Proving the ground-state spin of a seven-site cluster with 14 bonds as the repulsion varies

The seven sites have one orbital each, and the 14 bonds are 1–2–…–7, 1–7, 2–4, 2–5, 2–6, 3–7, 4–6, 4–7 and 5–7. The Hamiltonian is H = −t Σ hᵢⱼ + U Σ nᵢ↑nᵢ↓, where hᵢⱼ = Σσ (c†ᵢσ cⱼσ + h.c.) hops along a bond. Here t = −1, so energies are in units of |t|.

E(S) is the finite model's lowest energy with four electrons and total spin S. Which spin is lowest at each point of 0.25 ≤ U ≤ 1.5?

Lower bounds are rounded down, intervals where the spin is proved are rounded inwards, and those that contain a crossing outwards. Percentages come from the printed intervals.

The one-electron levels are −2.629, −1.370, −1, 0, 0.254, 0.517 and 4.228, so four free electrons close a shell below a gap of 0.370. Values on a grid prove nothing in between, but each E is a minimum of functions linear in U, and so is concave. It therefore lies above the chord through any two lower bounds, between their points, and below the straight line ⟨H(U)⟩ of any one trial state, whose slope is that state's number of doubly occupied sites. The lower bounds below come from verified Cholesky factorizations (the numbers of multiplets are 196 for S = 0 and 210 for S = 1; 0.2 s in all), and the lines from the lowest state at each point, rounded upwards.

U | E(0) ≥ | line above E(0) | E(1) ≥ | line above E(1) | other spins ≥
0.25 | −7.8102 | −7.9933 + 0.7327U | −7.5488 | −7.6259 + 0.3089U | −4.9995
0.92 | −7.3590 | −7.9242 + 0.6144U | −7.3592 | −7.597 + 0.2587U | −4.9995
1 | −7.3105 | −7.9108 + 0.6005U | −7.3387 | −7.5917 + 0.2532U | −4.9995
1.5 | −7.1261 | −7.5165 + 0.2604U | −7.2201 | −7.5527 + 0.2218U | −4.9995

The lines above E(1) from U = 1 and 1.5 meet at U ≈ 1.24204, at a height of −7.2772. The nearest rival chord, under E(0), is at −7.2212 there and clears both ends too, so S = 1 on that whole interval. The points were chosen one at a time, each near the middle of a long stretch that was still open. Using every interval's chords and the lines from its two ends, they decide this much:

point added | proved | share of the range left open
0.25 and 1.5 | S = 0 on (0.25, 0.8); S = 1 on (1.22, 1.5) | 34%
1 | S = 0 on (0.25, 0.911); S = 1 on (0.933, 1.5) | 1.8%
0.92 | S = 0 on (0.25, 0.9192); S = 1 on (0.9201, 1.5) | 0.072%

The singlet and the triplet cross somewhere in 0.9192 ≤ U ≤ 0.9201. At U = 0.92 their lines' slopes are 0.6144 and 0.2587, so raising U favours the triplet.